A Delsarte–Yudin test of a set of 4 × 12 product states as a ground state of exp(−4r²) on ℂP⁵

N = 48 pure states of a system with 6 levels act as classical particles. Unit vectors x and y have the distance r = √(1 − |⟨x,y⟩|²). The energy E sums exp(−4r²) over all 1128 pairs, and E₀ is its minimum. The candidate is the products of one each of a qubit's 4 tetrahedral states and a qutrit's 12 stabilizer states.

Bounds are rounded outwards (lower ones down, upper ones up). Unlike other decimals, differences from a bound (also as percentages) use its printed value.

Squared overlaps multiply. Within the factors they are 1 (×1), 1/3 (×3); 1 (×1), 1/3 (×9), 0 (×2).

With t = |⟨x,y⟩|², a pair has f(t) = exp(4t − 4). The zonal polynomials of ℂP⁵ are P₁ = (6t − 1)/5, P₂ = (28t² − 14t + 1)/15, P₃ = (120t³ − 108t² + 24t − 1)/35, P₄ = (495t⁴ − 660t³ + 270t² − 36t + 1)/70, … Decimals are calculated from unrounded values, and then rounded.
t | partners n | f | P₁ | P₂ | P₃ | P₄
0 | 8 | 0.018316 | −1/5 | 1/15 | −1/35 | 1/70
1/9 | 27 | 0.028566 | −1/15 | −17/1215 | 121/8505 | −181/25515
1/3 | 12 | 0.069483 | 1/5 | −1/27 | −1/63 | 1/105
So E/N = ½ Σ n f = 0.8758. The candidate's structure factors S_k = 1 + Σ n P_k are S₁ = 0, S₂ = 32/45, S₃ = 304/315, S₄ = 28/27, so it's a 1-design. Any configuration's S_k are sums of squares, and for h = Σ c_k P_k,
2E/N = 48c₀ − h(1) + Σ n (f − h) + Σ_(k≥1) c_k S_k.
A bound needs h ≤ f and c₁, c₂, … ≥ 0.

Interpolating f at its own 0, 1/9, 1/9, 1/3, 1/3 gives Newton coefficients 0.018316, 0.092249, 0.19812, 0.34887, 0.40739, and h = 0.043301 + 0.19643 P₁ + 0.2854 P₂ + 0.19417 P₃ + 0.057611 P₄. It proves E₀/N ≥ 0.6507, and misses the candidate by (c₂S₂ + c₃S₃ + c₄S₄)/2 ≈ 0.225.

In an ideal 2-design, the 47 partners would have Σt = 7, Σt² = 9/7. Radau quadrature puts them at 0 and the root of 49t − 9, with weights 8.89, 38.11. The divided differences of f at 0, 9/49, 9/49 are
order 0: 0.018316, 0.038185, 0.038185
order 1: 0.10818, 0.15274
order 2: 0.24262
Newton's products expand as
t = 1/6 + (5/6) P₁
t(t − 9/49) = 5/294 + (155/588) P₁ + (15/28) P₂
So h = 0.040472 + 0.1541 P₁ + 0.12997 P₂. The slack f − h = t(t − 9/49)² f⁽³⁾(ξ)/6 is nonnegative, like every derivative of f. Hence E₀/N ≥ (48c₀ − h(1))/2 ≈ (48 × 0.040472 − 0.3245)/2, and
0.8090 ≤ E₀/N ≤ 0.8758.

These bounds differ by 0.0668, which is 46% of the 0.146 saved over random positions. Of the slack, 3.8% comes from t = 1/9, 27.0% from t = 1/3 and 69.2% from S₂. The candidate is not a ground state: numerical descent reaches a verified E/N ≤ 0.8120, which is below the candidate's E/N by 0.0638, or 96% of the gap. So 0.8090 ≤ E₀/N ≤ 0.8120.

Lower degrees give 0.780 (degree 1, contacts at 0.149).